Partition function of an Ising antiferromagnet on the complete graph of 7 sites

Spins σ = ±1 on sites a to g have H = −ΣJσσ′ over 21 bonds.
J = −1: ab, ac, ad, ae, af, ag, bc, bd, be, bf, bg, cd, ce, cf, cg, de, df, dg, ef, eg, fg
Bound ln Z at kT = 2.

Bounds are rounded outwards (lower ones down, upper ones up), and the gaps between them come from the printed numbers.

As a trial state, keep only the tree ad, ag, bf, ce, cf, de. Correlations multiply along it, with t = tanh(1/2) = 0.4621, so the other bonds' J⟨σσ⟩ are: ab via decf, t⁵; ac via de, t³; ae via d, −t²; af via dec, −t⁴; bc via f, −t²; bd via fce, −t⁴; be via fc, t³; bg via fceda, −t⁶; cd via e, −t²; cg via eda, −t⁴; df via ec, t³; dg via a, −t²; ef via c, −t²; eg via da, t³; fg via ceda, t⁵. Gibbs–Bogoliubov adds (−5t² + 4t³ − 3t⁴ + 2t⁵ − t⁶)/T to 7 ln 2 + 6 ln cosh(1/2), so ln Z ≥ 5.184. Retuning the tree's correlations gives 5.306, with ad moving most, to −0.23.

If a random tree contains each bond with probability ρ, then H is the mean of tree models with couplings J/ρ, and convexity bounds ln Z from above. With the four trees
ae, bf, bg, cd, de, df
ab, bd, ce, cg, de, fg
ad, af, be, cg, dg, eg
ac, ag, bc, cd, cf, ef
equally likely, ln Z ≤ 7 ln 2 + (9/2) ln cosh(2) + (3/2) ln cosh(1) ≤ 11.466. Over all 16,807 spanning trees, ρ is the effective resistance: 2/7 on every bond. That gives 11.372.

Any n sites can hold Σρ ≤ n − 1, and within that limit the best ρ evens out |J|/ρ. The densest part is the whole graph, with Σ|J| = 21 for six tree bonds. So ln Z ≤ 7 ln 2 + 6 ln cosh(7/4) ≤ 11.372, whatever the signs.

Splitting Z by the relative signs of some spins merges them into one, which feels the sum of their fields. Each line bounds one branch's ln Z with its own best ρ, after any constant ΣJσσ′/T among the merged spins.
a = b: field −2c − 2d − 2e − 2f − 2g; −1/2 + 6 ln 2 + 5 ln cosh(2) ≤ 10.284
a = −b: field 0; 1/2 + 6 ln 2 + 4 ln cosh(5/4) ≤ 7.202
a = b = c: field −3d − 3e − 3f − 3g; −3/2 + 5 ln 2 + 4 ln cosh(9/4) ≤ 8.238
a = b = −c: field −d − e − f − g; 1/2 + 5 ln 2 + 4 ln cosh(5/4) ≤ 6.509
a = −b = c: field −d − e − f − g; 1/2 + 5 ln 2 + 4 ln cosh(5/4) ≤ 6.509
a = −b = −c: field d + e + f + g; 1/2 + 5 ln 2 + 4 ln cosh(5/4) ≤ 6.509
a = b = c = d: field −4e − 4f − 4g; −3 + 4 ln 2 + 3 ln cosh(5/2) ≤ 5.214
a = b = c = −d: field −2e − 2f − 2g; 4 ln 2 + 3 ln cosh(3/2) ≤ 5.339
a = b = −c = d: field −2e − 2f − 2g; 4 ln 2 + 3 ln cosh(3/2) ≤ 5.339
a = b = −c = −d: field 0; 1 + 4 ln 2 + 2 ln cosh(3/4) ≤ 4.290
a = −b = c = d: field −2e − 2f − 2g; 4 ln 2 + 3 ln cosh(3/2) ≤ 5.339
a = −b = c = −d: field 0; 1 + 4 ln 2 + 2 ln cosh(3/4) ≤ 4.290
a = −b = −c = d: field 0; 1 + 4 ln 2 + 2 ln cosh(3/4) ≤ 4.290
a = −b = −c = −d: field 2e + 2f + 2g; 4 ln 2 + 3 ln cosh(3/2) ≤ 5.339
The table sums Z over the branches, giving each its own retuned tree for the lower bound. The spins are picked greedily for the upper bound, in an untimed search. Gaps are relative to ln Z − 7 ln 2, which by enumeration is 0.975.
spins merged | ln Z ≥ | ln Z ≤ | gap | time
ab | 5.466 | 10.329 | 499% | 0.07 s
abc | 5.550 | 8.665 | 319% | 0.09 s
abcd | 5.702 | 7.120 | 145% | 0.1 s

Of 35 rings of 3 bonds, all are frustrated; of 105 rings of 4 bonds, none is frustrated. Enumeration gives the levels −3 (×70), 1 (×42), 9 (×14), 21 (×2), and ln Z = 5.827. Bethe's choice ρ = 1 gives 7.374, which the bounds already show to be too high. At other temperatures, without branching, ln Z is bounded as follows.
T | tree ≥ | exact | reweighted ≤
8 | 4.89 | 4.97 | 5.41
4 | 4.98 | 5.21 | 6.91
1 | 6.25 | 7.26 | 21.70
1/2 | 8.83 | 10.25 | 42.70